Frustrated array of π junctions on the star lattice: moment bootstrap

On the infinite star lattice (the 3.12.12 tiling, whose triangles are joined by link bonds), each site has a phase θ and an integer charge n = −i∂/∂θ. A site has 2 triangle bonds and 1 link bond. With θ_ij = θ_i − θ_j,
H = ½ Σ n_i² + (2/3) Σ_triangle cos θ_ij + (1/3) Σ_link cos θ_ij.
Bound the ground-state energy per site, e.

Bounds and proved ranges are rounded outwards (lower ends down, upper ends up). Gaps come from the rounded bounds.

A first lower bound is an uncertainty relation. Let C + iS = −(2/3) Σ_triangle exp i(θ − θ_j) − (1/3) exp i(θ − θ_link) around a site, so that C² + S² ≤ 25/9. For A = n − i(1/2)S, A†A ≥ 0 reads n² ≥ ½C − ¼S². A site's energy is at least ½n² − ½C ≥ (1/8)C² − ¼C − 25/72, so e ≥ −17/36.

Trial states give the upper bounds −0.074 from a mean-field product with |⟨exp iθ⟩| = 0.68; −0.119 from a product of clusters of 3 sites.

The bootstrap works with the moments of a large periodic lattice's ground state, which stays a ground state when averaged over the space group, complex conjugation, the global phase and (θ, n) → (−θ, −n). Let 1 be a neighbour of site 0 across a triangle bond and 2 be a neighbour across a link bond, with a prime for another such neighbour, and average over the choices. Products are Weyl-ordered. Then
e = ½⟨n²⟩ + (2/3)⟨cos(θ₀ − θ₁)⟩ + (1/6)⟨cos(θ₀ − θ₂)⟩.
Minimizing this under constraints that the ground state obeys gives a lower bound. For any operators O, the matrix ⟨O†O′⟩ is positive (positivity), and ⟨[H, O]⟩ = 0 (stationarity). As no O can lower the energy, the matrix G(O, O′) = ½⟨O†[H, O′] + O′†[H, O]⟩ is positive too (stability). For example,
⟨[H, n₀ exp i(θ₀ − θ₁)]⟩ = 1/3 + (1/3)⟨cos(θ₁ − θ₁′)⟩ + (1/6)⟨cos(θ₁ − θ₂)⟩ − ⟨n₀n₁ cos(θ₀ − θ₁)⟩ + ⟨n₀² cos(θ₀ − θ₁)⟩ − (1/3)⟨cos(2θ₀ − 2θ₁)⟩ − (1/3)⟨cos(2θ₀ − θ₁ − θ₁′)⟩ − (1/6)⟨cos(2θ₀ − θ₁ − θ₂)⟩ = 0
⟨[H, n₀ exp i(θ₀ − θ₂)]⟩ = 1/6 + (2/3)⟨cos(θ₁ − θ₂)⟩ − ⟨n₀n₂ cos(θ₀ − θ₂)⟩ + ⟨n₀² cos(θ₀ − θ₂)⟩ − (1/6)⟨cos(2θ₀ − 2θ₂)⟩ − (2/3)⟨cos(2θ₀ − θ₁ − θ₂)⟩ = 0
G(n, n) = −(2/3)⟨cos(θ₀ − θ₁)⟩ − (1/6)⟨cos(θ₀ − θ₂)⟩
G(exp(iθ), exp(iθ)) = 1/2
G(n exp(iθ), n exp(iθ)) = 1/8 + (3/2)⟨n²⟩ − (2/3)⟨cos(θ₀ − θ₁)⟩ − (1/6)⟨cos(θ₀ − θ₂)⟩
G(exp(iθ), n exp(iθ)) = 1/4 + ⟨n²⟩

The first rung is positivity for the operators 1, n₀, and n_j and exp ±iθ_0j for the 3 neighbours j of site 0. Later rungs add stationarity and stability, which grow with the moments in use, and these groups of operators (not counting any that the first rung has):
phases (22 operators): exp iθ within four steps
far (34 operators): n and exp iθ_ij on bonds with an end within two steps
two-step (14 operators): exp iθ_ik for two-step paths ijk that contain site 0
doubles (24 operators): exp 2iθ_ij on bonds at site 0, and exp ±i(θ_ji + θ_jk) for paths ijk that contain site 0
kicks (20 operators): exp iθ_i times 1, n_i, n_j or exp iθ_ij on the same bonds
currents (12 operators): n_i exp ±iθ_ij there
Each dual certificate is checked in interval arithmetic. Its residual is controlled by a priori bounds from ⟨n²⟩ ≤ 1.7, which holds because e is at most the energy of n = 0.

Each row keeps the earlier constraints. Where there was a choice, the first column shows the gap that each candidate would leave, and the best was taken. Gaps to −0.119 are relative to the best trial state's gain over the state n = 0, which is 0.119.
gap if added | added | moments | largest matrix | e ≥ | gap | seconds (other candidates excluded)
– | first rung | 11 | 11 | −0.242 | 103% | 0.01
phases 103%, far 93%, two-step 83%, doubles 64%, kicks 61%, currents 61%, stationarity 103%, stability 103% | kicks | 33 | 20 | −0.191 | 61% | 0.02
phases 59%, far 55%, two-step 57%, doubles 56%, currents 61%, stationarity 60%, stability 61% | far | 86 | 45 | −0.185 | 55% | 0.04
phases 55%, two-step 55%, doubles 50%, currents 48%, stationarity 52%, stability 55% | currents | 114 | 57 | −0.176 | 48% | 0.08
phases 47%, two-step 45%, doubles 41%, stationarity 43%, stability 43% | doubles | 224 | 81 | −0.168 | 41% | 0.2
phases 40%, two-step 38%, stationarity 39%, stability 39% | two-step | 297 | 93 | −0.164 | 38% | 0.2
phases 38%, stationarity 37%, stability 37% | stationarity | 297 | 93 | −0.163 | 37% | 0.2
phases 37%, stability 36% | stability | 514 | 93 | −0.162 | 36% | 0.7
– | phases | 700 | 93 | −0.162 | 36% | 1
The last rung has 97 stationarity equations. Its gap is 39% without currents, 39% without doubles, 38% without two-step, 37% without far, 37% without stationarity, 37% without stability and still 36% without kicks or without phases.

Some optimal moments of the first and last rungs follow. They are uncertified, and quantities at an optimum use their unrounded values. Extremizing a moment on the last rung, with the energy held below the best trial state's, proves a range for it. A dash marks a first-rung moment that isn't in e.
moment | first rung | last rung | proved range
⟨n²⟩ | 0.18 | 0.21 | 0.11 to 0.39
⟨cos(θ₀ − θ₁)⟩ | −0.35 | −0.29 | −0.33 to −0.21
⟨cos(θ₀ − θ₂)⟩ | −0.57 | −0.45 | −0.62 to −0.08
⟨n₀n₁⟩ | – | −0.06 | −0.13 to 0.05
⟨cos(2θ₀ − 2θ₁)⟩ | – | −0.01 | −0.10 to 0.16
At the last optimum, G(exp(iθ), n exp(iθ))² ≤ G(exp(iθ), exp(iθ)) G(n exp(iθ), n exp(iθ)) reads 0.461² ≤ 0.500 × 0.708. In all, −0.162 ≤ e ≤ −0.119. Fitted to the last rung's moments, the operator A ≈ n₀ + 0.43i Σ_triangle sin θ_0j + 0.38i Σ_link sin θ_0j + 0.031i Σ_triangle sin 2θ_0j + 0.056i Σ_link sin 2θ_0j has ⟨A†A⟩ = 0.0053 before rounding, against 0.21 for its first term alone, so its square is a nearly tight constraint.

With kicks, far, currents, doubles and two-step added, at other Josephson couplings:
factor | e ≥ | trial state's e | ⟨n²⟩
1/4 | −0.0139 | −0.0116 | 0.008 to 0.049
1/2 | −0.051 | −0.039 | 0.02 to 0.17
2 | −0.468 | −0.398 | 0.15 to 0.79
4 | −1.192 | −1.108 | 0.35 to 1.17